Choosing moments to bound the energy of 4-pyrone in the Hubbard model

The molecule is C₅H₄O₂, with the SMILES O=C1C=COC=C1. Its seven heavy atoms, numbered in that order, have one π orbital each, and the seven bonds are 1–2–…–7 and 2–7. The Hamiltonian is H = −t Σ hᵢⱼ + Σ εᵢnᵢ + U Σ nᵢ↑nᵢ↓, where hᵢⱼ = Σσ (c†ᵢσ cⱼσ + h.c.) hops along a bond. Here t = 1 and U = 8, so energies are in units of t. The site energy εᵢ is −1 on oxygen 1, −6 on oxygen 5, and 0 elsewhere.

E₀ is the lowest energy of this finite lattice model with eight π electrons. Which of 10 families of constraints raise a lower bound on it most?

Bounds are rounded outwards (lower ones down, upper ones up), and in the table of candidates, shares between 1.5% and 2% are rounded down. Unless stated otherwise, gaps and percentages come from the printed numbers.

The Hückel levels are −6.325, −2.090, −1, −0.917, 0.435, 1 and 1.897, so eight free electrons close a shell below a gap of 1.352, at a total of −20.66. With the interaction, the best determinant found, which breaks spin symmetry with |n↑ − n↓| up to 0.97, gives E₀ ≤ −6.5518, and a Lanczos vector of spin 0 over 1225 determinants gives E₀ ≤ −7.0964. Their difference, 0.5446, serves as the correlation energy.

A ground state makes the matrix ⟨A†B⟩ positive semidefinite for A, B in any list of operators, and has ⟨A†(Σnᵢ − 8)⟩ = 0, so the least ⟨H⟩ under these conditions is a lower bound. The first list has 1, cᵢσ, nᵢ, nᵢ↑nᵢ↓, cᵢ↑cᵢ↓, the spins Sᵢ and their adjoints. Averaging over spin rotations and the symmetry (3↔7, 4↔6) leaves 99 unknown moments, and the bound is −12.2584. No state has the optimal moments found. They make atom 2 empty, single and double with probabilities p₀ = 0.000, p₁ = 1.000 and p₂ = 0.000, for which Cauchy–Schwarz limits √(⟨h₁₂⟩² + ⟨h₂₃⟩² + ⟨h₂₇⟩²) to √(8p₁)(√p₀ + √p₂) = 0.00, yet they have √(1.622² + 0.826² + 0.826²) = 2.00.

At atom 2 the equations of motion are
  [c₂↑, H] = −c₁↑ − c₃↑ − c₇↑ + 8n₂↓c₂↑,
  [n₂↓c₂↑, H] = 8n₂↓c₂↑ − (n₂↓c₁↑ − S⁻₂c₁↓ + c†₁↓c₂↑c₂↓) − (n₂↓c₃↑ − S⁻₂c₃↓ + c†₃↓c₂↑c₂↓) − (n₂↓c₇↑ − S⁻₂c₇↓ + c†₇↓c₂↑c₂↓).
They suggest some of these 10 candidates, each taken together with adjoints, spin-rotated images and i ↔ j:
- Hubbard operators: nᵢ↓cᵢ↑ on the 7 atoms
- bond hops: c†ᵢσ cⱼσ′ on the 7 bonds
- spin-dressed electrons: Sᶻᵢcⱼ↑ + S⁻ᵢcⱼ↓ on the 7 bonds
- charge-dressed electrons: nᵢcⱼ↑ on the 7 bonds
- spin twists: Sᵢ×Sⱼ on the 7 bonds
- spin-dressed Hubbard operators: Sᶻᵢ(nⱼ↓ − ½)cⱼ↑ + S⁻ᵢ(nⱼ↑ − ½)cⱼ↓ on the 7 bonds
- distant spin dressings: Sᶻᵢcₖ↑ + S⁻ᵢcₖ↓ on the 8 pairs i, k two bonds apart
- distant pair dressings: c†ₖ↓cᵢ↑cᵢ↓ on the 8 pairs i, k two bonds apart
- three-site operators: the spin-½ parts of c†cc, one factor per atom, on the 8 connected triples
- two-site density matrices: ρ ⪰ 0 on the 7 bonds

Each round tries every candidate left. The table gives the share of the remaining gap that it closes, and the best is kept. A row ends when its family is kept. We stop after six rounds. Figures for sets whose bounds aren't printed use unrounded values.

candidate | round 1 | round 2 | round 3 | round 4 | round 5 | round 6
Hubbard operators | 90%
bond hops | 88% | 19% | 20% | 7% | 6% | 20%
spin-dressed electrons | 0% | 70%
charge-dressed electrons | 76% | 25% | 13% | 16% | 18% | 21%
spin twists | 0% | 0% | 43% | 0.4% | 3% | 0%
spin-dressed Hubbard operators | 0% | 59% | 35% | 53%
distant spin dressings | 0% | 18% | 73%
distant pair dressings | 1% | 1% | 2% | 6% | 7% | 7%
three-site operators | 0% | 12% | 64% | 36% | 44%
two-site density matrices | 58% | 1.9% | 5% | 4% | 18% | 27%

round | added | moments | largest block | seconds for the kept set | E₀ ≥ | gap/correlation energy
1 | Hubbard operators | 136 | 10 | 0.06 | −7.6333 | 99%
2 | spin-dressed electrons | 250 | 18 | 0.1 | −7.2566 | 29%
3 | distant spin dressings | 448 | 26 | 0.3 | −7.1401 | 8.0%
4 | spin-dressed Hubbard operators | 670 | 34 | 0.8 | −7.1170 | 3.8%
5 | three-site operators | 1820 | 58 | 13 | −7.1079 | 2.1%
6 | two-site density matrices | 1820 | 58 | 13 | −7.1048 | 1.5%

The spin-dressed electrons work together with the Hubbard operators: they raise the bound by under 0.001 in round 1, but by 0.3767 in round 2. Once the Hubbard operators are in, the gain from bond hops falls from 4.539 to 0.104. Leaving one family out of the final set multiplies its gap by 62 (Hubbard operators), 7.2 (spin-dressed electrons), 2.6 (distant spin dressings), 3.2 (spin-dressed Hubbard operators), 2.0 (three-site operators) and 1.37 (two-site density matrices).

Here are some uncertified moments of the optima found, beside the symmetry-averaged trial state's. Spin correlations are left out where the energy needn't fix them yet.

moment | round 1 | round 2 | round 6 | trial state
⟨n₁⟩ | 1.028 | 1.016 | 1.014 | 1.014
⟨n₂⟩ | 1.022 | 0.997 | 0.992 | 0.991
⟨n₃⟩ | 1.013 | 1.005 | 1.005 | 1.005
⟨n₄⟩ | 1.013 | 1.019 | 1.020 | 1.019
⟨n₅⟩ | 1.899 | 1.938 | 1.944 | 1.946
⟨n₁↑n₁↓⟩ | 0.044 | 0.033 | 0.033 | 0.033
⟨n₂↑n₂↓⟩ | 0.080 | 0.053 | 0.045 | 0.044
⟨n₃↑n₃↓⟩ | 0.051 | 0.044 | 0.042 | 0.041
⟨n₄↑n₄↓⟩ | 0.038 | 0.047 | 0.047 | 0.047
⟨n₅↑n₅↓⟩ | 0.899 | 0.938 | 0.945 | 0.946
⟨h₁₂⟩ | 0.819 | 0.770 | 0.798 | 0.804
⟨h₂₃⟩ | 0.722 | 0.576 | 0.443 | 0.430
⟨h₃₄⟩ | 0.815 | 0.831 | 0.848 | 0.849
⟨h₄₅⟩ | 0.457 | 0.339 | 0.325 | 0.320
⟨S₁·S₂⟩ | – | −0.547 | −0.569 | −0.579
⟨S₂·S₃⟩ | – | −0.343 | −0.200 | −0.191
⟨S₃·S₄⟩ | – | −0.596 | −0.621 | −0.625
⟨S₄·S₅⟩ | – | −0.003 | −0.003 | −0.002

With the multipliers checked in interval arithmetic, the families kept give −7.1048 ≤ E₀ ≤ −7.0964.